Which operators carry a lower bound: one Si–H σ bond and one Si–N π bond of the molecule CSN=[SiH2]

The molecule CH₅NSSi (SMILES CSN=[SiH2]). Bond lengths in Å: N–Si 1.62; Si–H8 1.45. We keep 4 electrons in 4 localized RHF/6-31G* orbitals, and freeze the other 44. Filled in the mean field: 1 = σ(Si–H8), 2 = π(N–Si). Empty: 3 = π*(N–Si), 4 = σ*(Si–H8).

Let a_p and b_p remove an up and a down electron from orbital p, and E_pq = a_p†a_q + b_p†b_q. Then H = Σ h_pq E_pq + ½ Σ (pq|rs) (E_pq E_rs − δ_qr E_ps) is defined by these rounded integrals, with h_pq = h_qp and (pq|rs) = (qp|rs) = (rs|pq). Any others are set to zero. That can drop small repulsion integrals, apart from their mean field, which we add to h. With that and the rounding, this H is only a model of the active space. Energies are in millihartree.
h11 = −1680, h22 = −1355, h33 = −1093, h44 = −988, h14 = 13, h23 = −34
(11|11) = 592, (11|22) = 252, (11|33) = 291, (11|44) = 507, (22|22) = 469, (22|33) = 386, (22|44) = 280, (33|33) = 370, (33|44) = 305, (44|44) = 481
(12|12) = 6, (13|13) = 18, (14|14) = 116, (23|23) = 113, (24|24) = 8, (34|34) = 20
(11|14) = −75, (11|23) = −43, (22|14) = 34, (22|23) = 109, (33|14) = 39, (33|23) = 43, (44|14) = −66, (44|23) = −29
(12|13) = −10, (12|24) = 6, (12|34) = −10, (13|24) = −9, (13|34) = 17, (14|23) = −7, (24|34) = −10

E₀ is the lowest energy of this finite-basis H for 4 electrons with total spin 0. ⟨H⟩ is linear in the moments γ_pq = ⟨E_pq⟩ and Γ(pq|rs) = ⟨E_pq E_rs⟩ − δ_qr γ_ps, the spin-free one- and two-electron reduced density matrices (RDMs). As H is real, we can take the state to be real, with γ_pq = γ_qp and Γ(pq|rs) = Γ(rs|pq) = Γ(qp|sr). Minimizing ⟨H⟩ over all values of the moments that meet a chosen set of necessary conditions is a semidefinite program, and gives a lower bound (the variational 2-RDM method, or bootstrap).

Our operators are the excitations E_pq, the triplet excitations M_pq = √6 b_p†a_q, the singlet pairs S_pq = b_q a_p + b_p a_q, the triplet pairs T_pq = √6 a_q a_p, the hole pairs S† and T†, and c_p = √2 a_p and c†. The square roots only clear fractions. Averaging a state over all directions of its spin leaves γ and Γ unchanged, so we always do so, for trial states too. Then γ and Γ determine the averages of our operators' products. Normal ordering gives
⟨E_pq†E_rs⟩ = δ_pr γ_qs + Γ(qp|rs)
⟨M_pq†M_rs⟩ = 3δ_pr γ_qs − Γ(qp|rs) − 2Γ(qs|rp)
⟨S_pq†S_rs⟩ = Γ(pr|qs) + Γ(ps|qr)
⟨T_pq†T_rs⟩ = Γ(pr|qs) − Γ(ps|qr)
For holes, add 2δ_pq w_rs + 2δ_rs w_pq − δ_ps w_rq − δ_rq w_ps to each Γ(pq|rs), where w = δ − γ.

The N-representability conditions that we impose are:
- Sum rules, two for the number of electrons and one for the total spin: R = Σ γ_pp − 4, R_pq = Σ_r Γ(pq|rr) − 3γ_pq and V_pq = Σ_r Γ(pr|rq) are zero.
- Box bounds: 0 ≤ γ_pp ≤ 2, 0 ≤ Γ(pp|qq) ≤ 4, and any other γ is within ±1 and Γ within ±2.
- ⟨A†A⟩ ≥ 0 for each single operator A above.
- The square O†O has ⟨O†O⟩ ≥ 0 for every real combination O of the operators in a chosen basis, so that their moment matrix ⟨A†B⟩ is positive semidefinite. It has a block for each type of operator, and the constant 1 counts as type E. Complete blocks give the P (S, T), Q (S†, T†) and G (E, M) conditions.

This H is small enough to diagonalize, so we do that first. To make a trial state, we take the main kets of the exact lowest state, and optimize and round their amplitudes. This trial state, which we don't normalize, gives an upper bound. In its kets, pq creates the singlet pair a_p†b_q† + a_q†b_p†, and pp creates a_p†b_p†.
ψ = 200|11 22⟩ − 41|11 33⟩ − 17|22 44⟩ − 7|11 23⟩ + 4|33 44⟩ − 3|12 34⟩ − 2|22 33⟩ − |14 23⟩
Its energy is U ≈ −4046.212, and its correlation energy, counted from its first ket, is 33. The orbitals hold 1.98, 1.92, 0.08 and 0.02 electrons. By the gap we mean U minus the lower bound, and by a gain or loss a rise or fall of the lower bound. We also use E₀ to judge our progress and decide when to stop.

We start with all 73 operators in the basis. The bound is then −4047.215, and the gap is 1.003. Adding the T1 and T2 conditions as well, ⟨O†O + OO†⟩ ≥ 0 for every cubic O, would leave 0.097. The question is which of our operators the bound needs, if we let the gap grow to a limit of about 5.1. Choices are made before rounding, and ties or very near ties are broken arbitrarily. Gains, losses and computed bounds follow from the rounded gaps, so a very small gain or loss shows as zero. Moments, matrix entries, weights and other diagnostics are each rounded from unrounded values, so they can disagree in the last digits, or show as zero when small. Numbers are computed in floating point unless they are called proved. Proved bounds are rounded outwards, and the windows between them come from the printed numbers, as do percentages. By the minimizer we mean the optimal moments, taken near their analytic centre if they aren't unique.

Leaving aside the smallest blocks:
block | operators | gap without it | gap with no other block
E | 17 | 2.141 | 28.80
M | 16 | 3.26 | 24.30
S | 10 | 1.649 | 208.3
S† | 10 | 1.681 | 187.2
T | 6 | 1.003 | 2833
T† | 6 | 1.003 | 2833

The dual solution is a certificate: it writes ⟨H⟩ as the bound plus nonnegative terms, such as weighted squares. A term's slack is its value in ψ, so the slacks add up to the gap and show where the bound, or ψ, falls short. In a tight certificate, an operator's square can therefore have a large weight only if the operator nearly annihilates ψ. A certificate's split into squares isn't unique, so squares that we quote in different places can come from different splits.

These are some of the certificate's main squares:
weight | operator | slack
166 | E22 + 0.96 E33 + 0.33 E14 − 1.9 + … | 0.09
133 | M14 − 0.14 M33 − 0.09 M41 − 0.08 M22 + … | 0.08
106 | S23† + 0.31 S22† + 0.26 S14† + 0.03 S33† + … | 0.02
101 | S11† − 0.1 S14† + 0.09 S44† + 0.05 S22† + … | 0.08
69 | M33 + 0.64 M44 + 0.62 M22 − 0.43 M23 + … | 0.11
56 | M23 − 0.2 M32 + 0.12 M44 − 0.05 M22 + … | 0.03
33 | E14 − 0.7 E23 − 0.15 E32 − 0.2 + … | 0.03
14 | S33 − 0.94 S23 + 0.53 S44 + 0.18 S22 + … | 0.02
The sum E22 + E33 counts the electrons in π(N–Si) and π*(N–Si) together, and that number fluctuates much less than its parts: its variance is 0.0004 in ψ, against 0.16 for E22 alone.
To see why M14 and M41 go together, note that M14|22 44⟩ = −M41|11 22⟩. These kets have amplitudes −17 and 200 in ψ, so they cancel in M14 − 0.085 M41. Its square averages to 0.0014 in ψ, against 0.045 for M14 alone.
Since S23† puts an electron into the nearly full π(N–Si), it nearly annihilates ψ, and its square averages to only 0.0047 there.

We first remove the whole of blocks T, c and c†, which leaves a gap of 1.003. We then try removing each operator in turn, and drop E44, M11, M12, M13, M21, M24, M31, M34, M42, M43, S12, S13, S24, S34, S12†, S13†, S24†, S34†, T12†, T13†, T24† and T34†, which add little. That leaves a gap of 1.003. From here we remove one operator at a time. Removing an operator is like adding an infinite ε to its diagonal entry in the moment matrix. As ε grows, the bound falls at the rate Z, the operator's diagonal entry in the certificate's Gram matrix. But Z shrinks as other operators take over, at first over the range r = −Z/(dZ/dε). So Zr is a rough guide to the loss. It is usually too low, and far too low if the others can't take over fully. One extra solve gives Z and r for every operator, from the interior-point solver's Hessian on the central path at a barrier weight of gap/200. The first time, we try every removal by solving again. After that we try the four with the least Zr, five at random, and those that lost least when last tried. We take the one that loses least, and the tables show it with a random sample of the others that we tried.

Next we remove S14, which leaves a gap of 1.011.

With 36 operators left, the gap is 1.011. We try 13 removals, and show 8.
operator | Z | r | Zr | loss
E14 | 56 | 0.0012 | 0.067 | 0.773
E24 | 3.2 | 0.0041 | 0.013 | 0.018
E41 | 0.46 | 0.14 | 0.064 | 0.250
E43 | 1.6 | 0.047 | 0.075 | 0.174
M22 | 16 | 0.0012 | 0.019 | 0.027
M23 | 44 | 0.0017 | 0.075 | 0.115
S23 | 21 | 0.00045 | 0.009 | 0.219
S44 | 10 | 0.0017 | 0.017 | 0.624
We remove E24, which moves an electron from σ*(Si–H8) to π(N–Si).
The new minimizer has Γ(13|24) = 0.059 (0.039 in ψ; coefficient −18 in ⟨H⟩, counting every term with this moment) and Γ(13|13) = −0.044 (−0.019 in ψ; coefficient 18 in ⟨H⟩). For A = E13, B = E24, C = E31 and D = E42,
⟨A†A⟩ = γ33 + Γ(13|31) = 0.00431
⟨A†B⟩ = Γ(13|42) = −0.00011, ⟨B†B⟩ = γ44 + Γ(24|42) = 0.00447
⟨A†C⟩ = Γ(13|13) = −0.0441, ⟨B†C⟩ = Γ(13|24) = 0.0591, ⟨C†C⟩ = γ11 + Γ(13|31) = 1.91
⟨A†D⟩ = Γ(13|24) = 0.0591, ⟨B†D⟩ = Γ(24|24) = −0.0296, ⟨C†D⟩ = Γ(13|42) = 0.00, ⟨D†D⟩ = γ22 + Γ(24|42) = 1.91
So O = A − 0.8B + 0.05C − 0.04D has ⟨O†O⟩ = −0.00058, against 0.0030 in ψ.

With 35 operators left, the gap is 1.029. We try 13 removals, and show 6.
operator | Z | r | Zr | loss
E13 | 14 | 0.013 | 0.18 | 0.660
M22 | 16 | 0.0012 | 0.019 | 0.022
M33 | 40 | 0.0025 | 0.10 | 0.103
S44 | 10 | 0.0016 | 0.016 | 1.269
S14† | 51 | 0.00036 | 0.018 | 4.22
S23† | 99 | 0.0012 | 0.12 | 0.690
We remove M22, which flips the spin in π(N–Si).
The new minimizer has Γ(12|34) = 0.020 (0.014 in ψ; coefficient −20 in ⟨H⟩) and γ23 = −0.0519 (−0.0529 in ψ; coefficient −68 in ⟨H⟩). For A = M23, B = M22, C = M14 and D = M32,
⟨A†A⟩ = 3γ33 − 2Γ(22|33) − Γ(23|32) = 0.24209
⟨A†B⟩ = 3γ23 − 3Γ(22|23) = 0.04064, ⟨B†B⟩ = 3γ22 − 3Γ(22|22) = 0.0079
⟨A†C⟩ = −2Γ(12|34) − Γ(14|32) = −0.03718, ⟨B†C⟩ = −2Γ(12|24) − Γ(14|22) = −0.0045, ⟨C†C⟩ = 3γ44 − 2Γ(11|44) − Γ(14|41) = 0.0486
⟨A†D⟩ = −3Γ(23|23) = 1.17305, ⟨B†D⟩ = −3Γ(22|23) = 0.1963, ⟨C†D⟩ = −2Γ(13|24) − Γ(14|23) = −0.1296, ⟨D†D⟩ = 3γ22 − 2Γ(22|33) − Γ(23|32) = 5.7435
So O = A − 0.4B + 0.23C − 0.185D has ⟨O†O⟩ = −0.00024, against 0.00089 in ψ.

With 34 operators left, the gap is 1.051. We try 12 removals, and show 7.
operator | Z | r | Zr | loss
E11 | 0.83 | 0.047 | 0.039 | 0.048
E31 | 0.025 | 1.1 | 0.028 | 0.040
E42 | 0.030 | 1.1 | 0.033 | 0.052
M32 | 1.7 | 0.049 | 0.083 | 1.95
S23 | 13 | 0.00069 | 0.009 | 0.645
S44 | 10 | 0.0018 | 0.018 | 1.476
T14† | 10 | 0.0019 | 0.019 | 0.293
We remove E31, which moves an electron from σ(Si–H8) to π*(N–Si).

With 33 operators left, the gap is 1.091. We try 16 removals, and show 8.
operator | Z | r | Zr | loss
E11 | 0.91 | 0.049 | 0.045 | 0.057
E22 | 112 | 0.0027 | 0.30 | 0.185
E33 | 101 | 0.0029 | 0.29 | 0.181
E43 | 1.7 | 0.049 | 0.083 | 0.172
M23 | 33 | 0.0019 | 0.063 | 0.172
S33 | 26 | 0.0014 | 0.036 | 0.729
T14† | 10 | 0.0021 | 0.021 | 0.294
T23† | 22 | 0.0011 | 0.024 | 0.294
We remove E11, which counts the electrons in σ(Si–H8).
The new minimizer has Γ(11|23) = −0.095 (−0.106 in ψ; coefficient −86 in ⟨H⟩). For A = E23, B = E11, C = E32 and D = 1,
⟨A†A⟩ = γ33 + Γ(23|32) = 0.0858
⟨A†B⟩ = Γ(11|23) = −0.0955, ⟨B†B⟩ = γ11 + Γ(11|11) = 3.967
⟨A†C⟩ = Γ(23|23) = −0.3913, ⟨B†C⟩ = Γ(11|23) = −0.095, ⟨C†C⟩ = γ22 + Γ(23|32) = 1.919
⟨A†D⟩ = γ23 = −0.0529, ⟨B†D⟩ = γ11 = 1.9833, ⟨C†D⟩ = γ23 = −0.0529, ⟨D†D⟩ = 1
So O = A − 0.29B + 0.2C + 0.63D has ⟨O†O⟩ = −0.0017, against 0.0041 in ψ.

With 32 operators left, the gap is 1.148. We try 12 removals, and show 7.
operator | Z | r | Zr | loss
E32 | 1.0 | 0.026 | 0.026 | 1.095
E42 | 0.049 | 1.2 | 0.059 | 0.098
E43 | 2.2 | 0.057 | 0.13 | 0.248
S23 | 19 | 0.00073 | 0.014 | 0.729
S23† | 119 | 0.0052 | 0.62 | 1.013
S33† | 1.5 | 0.13 | 0.20 | 1.680
T14† | 11 | 0.0025 | 0.028 | 0.350
We remove E42, which moves an electron from π(N–Si) to σ*(Si–H8).
The new minimizer has Γ(12|31) = 0.049 (0.053 in ψ; coefficient −20 in ⟨H⟩) and Γ(13|24) = 0.072 (0.039 in ψ; coefficient −18 in ⟨H⟩). For A = E13, B = E12 and C = E42,
⟨A†A⟩ = γ33 + Γ(13|31) = 0.0049
⟨A†B⟩ = γ23 + Γ(12|31) = −0.0060, ⟨B†B⟩ = γ22 + Γ(12|21) = 0.0121
⟨A†C⟩ = Γ(13|24) = 0.072, ⟨B†C⟩ = Γ(12|24) = 0.013, ⟨C†C⟩ = γ22 + Γ(24|42) = 1.90
So O = A + 0.5B − 0.04C has ⟨O†O⟩ = −0.0013, against 0.0054 in ψ.

With 31 operators left, the gap is 1.246. We try 12 removals, and show 7.
operator | Z | r | Zr | loss
1 | 443 | 0.00088 | 0.39 | 0.204
E13 | 23 | 0.073 | 1.7 | 56.7
E22 | 114 | 0.0033 | 0.38 | 0.203
E32 | 0.95 | 0.031 | 0.029 | 1.332
E33 | 104 | 0.0036 | 0.37 | 0.197
S23 | 18 | 0.00083 | 0.015 | 0.978
T14† | 11 | 0.0027 | 0.030 | 0.397
We remove E33, which counts the electrons in π*(N–Si). That makes S22 matter more: its loss rises from 0.367 to 2.12.
The new minimizer has γ33 = 0.0854 (0.0838 in ψ) and Γ(22|33) = 0.0026 (0.0034 in ψ). For A = E22, B = E33 and C = 1,
⟨A†A⟩ = γ22 + Γ(22|22) = 3.8246
⟨A†B⟩ = Γ(22|33) = 0.0026, ⟨B†B⟩ = γ33 + Γ(33|33) = 0.1671
⟨A†C⟩ = γ22 = 1.9146, ⟨B†C⟩ = γ33 = 0.0854, ⟨C†C⟩ = 1
So O = A + B − 2C has ⟨O†O⟩ = −0.0031, against 0.00038 in ψ.

With 30 operators left, the gap is 1.443. We try 10 removals, and show 7.
operator | Z | r | Zr | loss
1 | 1.4 | 0.076 | 0.11 | 0.149
E12 | 37 | 0.059 | 2.2 | 56.0
E21 | 3.0 | 0.054 | 0.16 | 0.297
E22 | 0.35 | 0.31 | 0.11 | 0.133
E32 | 0.16 | 0.18 | 0.029 | 1.222
T14† | 16 | 0.0010 | 0.016 | 0.369
T23† | 32 | 0.00056 | 0.018 | 0.369
We remove E22, which counts the electrons in π(N–Si).
The new minimizer has Γ(14|22) = −0.046 (0.00 in ψ; coefficient 68 in ⟨H⟩), γ11 = 1.98, γ14 = −0.0029, γ22 = 1.915, γ44 = 0.0182, Γ(14|14) = −0.179, Γ(14|41) = 0 and Γ(22|22) = 1.91. For O = E14 + 0.2 E22 + 0.1 E41 − 0.4,
⟨O†O⟩ = [γ44 + Γ(14|41)] + 0.04[γ22 + Γ(22|22)] + 0.01[γ11 + Γ(14|41)] + 0.16 + 0.44Γ(14|22) + 0.2Γ(14|14) − 0.88γ14 − 0.16γ22 = 0.3510 (diagonal) − 0.3599 (cross terms) = −0.0089, against 0.0072 in ψ.

With 29 operators left, the gap is 1.576. We try 12 removals, and show 8.
operator | Z | r | Zr | loss
1 | 0.029 | 0.50 | 0.015 | 0.021
E34 | 21 | 0.010 | 0.21 | 1.386
E43 | 2.1 | 0.036 | 0.076 | 2.05
M33 | 6.8 | 0.020 | 0.14 | 20.64
M44 | 28 | 0.043 | 1.2 | 152.0
S11 | 0.56 | 1.8 | 1.0 | 2.12
T14† | 15 | 0.0016 | 0.024 | 0.327
T23† | 33 | 0.00080 | 0.026 | 0.327
We remove the constant.

With 28 operators left, the gap is 1.597. We try 8 removals, and show 5.
operator | Z | r | Zr | loss
E12 | 38 | 0.018 | 0.68 | 55.8
E32 | 0.18 | 0.40 | 0.072 | 1.148
E41 | 0.17 | 0.38 | 0.065 | 0.218
S23† | 117 | 0.027 | 3.2 | 167.3
S33† | 2.1 | 0.73 | 1.5 | 26.71
We remove E41, which moves an electron from σ(Si–H8) to σ*(Si–H8). That makes E32 matter more: its loss rises from 1.148 to 10.21.
The new minimizer has Γ(14|23) = 0.09 (0.01 in ψ; coefficient −14 in ⟨H⟩). For A = E14, B = E23, C = E32 and D = E41,
⟨A†A⟩ = γ44 + Γ(14|41) = 0.018
⟨A†B⟩ = Γ(14|32) = −0.006, ⟨B†B⟩ = γ33 + Γ(23|32) = 0.088
⟨A†C⟩ = Γ(14|23) = 0.085, ⟨B†C⟩ = Γ(23|23) = −0.392, ⟨C†C⟩ = γ22 + Γ(23|32) = 1.92
⟨A†D⟩ = Γ(14|14) = −0.18, ⟨B†D⟩ = Γ(14|23) = 0.09, ⟨C†D⟩ = Γ(14|32) = −0.01, ⟨D†D⟩ = γ11 + Γ(14|41) = 1.98
So O = A − 0.8B − 0.2C + 0.1D has ⟨O†O⟩ = −0.029, against 0.0053 in ψ.

With 27 operators left, the gap is 1.815. We try 9 removals, and show 5.
operator | Z | r | Zr | loss
E12 | 39 | 0.013 | 0.51 | 55.9
M14 | 105 | 0.067 | 7.0 | 234.8
M33 | 6.5 | 0.022 | 0.14 | 20.64
T14† | 14 | 0.0023 | 0.032 | 0.348
T23† | 34 | 0.0011 | 0.037 | 0.348
We remove T14†, which puts a triplet pair into σ(Si–H8) and σ*(Si–H8).
The new minimizer has Γ(13|42) = −0.008 (0.000 in ψ; coefficient −18 in ⟨H⟩) and Γ(12|43) = 0.008 (0.000 in ψ; coefficient −20 in ⟨H⟩). For A = T14† and B = T23†,
⟨A†A⟩ = 6 − 3γ11 − 3γ44 + Γ(11|44) − Γ(14|41) = 0.000
⟨A†B⟩ = Γ(12|43) − Γ(13|42) = 0.016, ⟨B†B⟩ = 6 − 3γ22 − 3γ33 + Γ(22|33) − Γ(23|32) = 0
So O = A − B has ⟨O†O⟩ = −0.032, against 0.0014 in ψ.

Next we remove T23†, which leaves a gap of 2.163.

With 25 operators left, the gap is 2.163. We try 9 removals, and show 7.
operator | Z | r | Zr | loss
E21 | 3.7 | 0.021 | 0.078 | 0.180
E23 | 12 | 0.025 | 0.30 | 1.38
E32 | 0.71 | 0.61 | 0.43 | 10.18
E34 | 21 | 0.0034 | 0.071 | 1.33
E43 | 3.4 | 0.021 | 0.071 | 2.00
M14 | 96 | 0.041 | 3.9 | 234.4
S14† | 126 | 0.00078 | 0.10 | 521
We remove E21, which moves an electron from σ(Si–H8) to π(N–Si).
The new minimizer has Γ(12|34) = 0.030 (0.014 in ψ; coefficient −20 in ⟨H⟩) and Γ(13|43) = −0.007 (0.000 in ψ; coefficient 34 in ⟨H⟩). For A = E34, B = E13 and C = E21,
⟨A†A⟩ = γ44 + Γ(34|43) = 0.0116
⟨A†B⟩ = Γ(13|43) = −0.0075, ⟨B†B⟩ = γ33 + Γ(13|31) = 0.008
⟨A†C⟩ = Γ(12|34) = 0.0296, ⟨B†C⟩ = Γ(12|13) = −0.002, ⟨C†C⟩ = γ11 + Γ(12|21) = 0.077
So O = A + 0.6B − 0.3C has ⟨O†O⟩ = −0.0046, against 0.015 in ψ.

With 24 operators left, the gap is 2.343. We try 14 removals, and show 7.
operator | Z | r | Zr | loss
E23 | 13 | 0.027 | 0.35 | 1.30
E34 | 10 | 0.056 | 0.56 | 5.14
M23 | 21 | 0.021 | 0.44 | 18.76
M32 | 1.2 | 0.45 | 0.54 | 10.00
M41 | 0.84 | 3.0 | 2.5 | 4.43
S44 | 66 | 0.041 | 2.7 | 6.04
S14† | 121 | 0.0011 | 0.13 | 521
We remove E23, which moves an electron from π*(N–Si) to π(N–Si). That makes M23 matter more: its loss rises from 18.76 to 45.8.

Every removal that we try now would take the gap past our limit, so we stop. A check of all the removals shows that the cheapest, of S22, would raise it to 5.66. We end with these 23 operators, for which the bound is −4049.85 and the gap is 3.64:
Block E: E12, E13, E14, E32, E34, E43
Block M: M14, M23, M32, M33, M41, M44
Block S: S11, S22, S23, S33, S44
Block S†: all but S12†, S13†, S24† and S34†

Losses don't add. Two operators that can stand in for each other lose more together than the sum, and two that need each other lose less. We try a random 40 of the 161 pairs that share an orbital or a block. These are the three that lose most relative to the sum, the two that lose least, and two more at random:
A | B | without A | without B | without both
E14 | E32 | 8.96 | 8.96 | 8.96
E34 | S44 | 4.94 | 7.11 | 36.7
M14 | M44 | 266.4 | 280.8 | 321
M14 | S14† | 266.4 | 521 | 622
M23 | S33 | 45.8 | 3.32 | 213.5
S33 | S33† | 3.32 | 27.8 | 93.5
S11† | S23† | 471 | 203.3 | 686

For comparison, a greedy search upwards from an empty basis picks these, with the gap after each: M14, M22, M23 and M33 → 1043; M32 → 821; M41 → 699; S14, S22, S33 and S44 → 365; S23 → 218.4; S11 → 106.5; E23 and E44 → 73.8; M11 → 53.4; E41 → 44.6; E14 → 36.5; S22† and S23† → 24.10; S33† → 16.77; S11† → 12.21; S44† → 10.01; E33 → 7.86.

For a proof in whole numbers, we take the conditions that we chose, and leave out operators or split blocks wherever that loses little. We then search for whole numbers near their sum-of-squares certificate for 20⟨H⟩, by lattice reduction and simulated annealing, having found nothing good enough for 4⟨H⟩ or 10⟨H⟩. Each Gram matrix Z below is given by its lower triangle. It is positive semidefinite, since in Gaussian elimination every pivot is positive, and so Σ Z_AB ⟨A†B⟩ ≥ 0.

E12: 810
E13: 560 700
E34: −20 340 421
E43: 80 20 −48 17
Pivots: 810, 313, 20, 3.3

E14: 423
E32: −50 6
Pivots: 423, 0.09

M14: 2221
M44: 707 632
M23: 152 −406 531
M33: −101 137 −198 86
M32: 83 126 −108 38 28
M41: −200 −81 7 1 −12 19
Pivots: 2221, 407, 13, 11, 0.06, 0.06

S44: 1244
S23: −100 1097
S33: 117 735 588
S22: 30 198 155 41
S11: 128 18 30 8 14
Pivots: 1244, 1089, 68, 0.01, 0.05

S14†: 3967
S23†: −180 2066
S11†: −1150 −118 1554
S22†: 60 1702 22 1521
S33†: 0 265 60 248 43
S44†: −121 0 152 10 7 15
Pivots: 3967, 2058, 1207, 81, 0.06, 0.04

Sum rules: −14102 R + 3124 R11 + 1360 R14 + 1916 R22 − 1720 R23 + 2696 R33 + 3678 R44 − 340 V11 + 240 V14 − 350 V22 − 1520 V23 + 510 V44
Subtract the averages of all these from 20⟨H⟩. For example, these coefficients of 20⟨H⟩ split as follows:
Γ(11|23): −1720 = −1720 (sum rules)
Γ(12|21): 120 = 810 (E) − 690 (sum rules)
Γ(14|14): 2320 = 1200 (M) + 512 (S) + 608 (S†)
Γ(22|23): 4360 = 792 (S) + 6808 (S†) − 3240 (sum rules)
Γ(23|23): 2260 = 648 (M) + 620 (S) + 992 (S†)
The remainder is −81006 + 2γ14 + 3851Γ(11|44) + 1063Γ(22|33) + 6Γ(22|44), which by the box bounds is at least −81008.
So E₀ ≥ −81008/20. The computed bound was −4049.85, so this shorter proof gives up 0.55.

With the trial state, we have proved −4050.40 ≤ E₀ ≤ −4046.21, a window of 4.19, or 13% of ψ's correlation energy. Our earlier diagonalization gave E₀ ≈ −4046.31, so the lower bound is off by 4.09 and the upper by 0.10.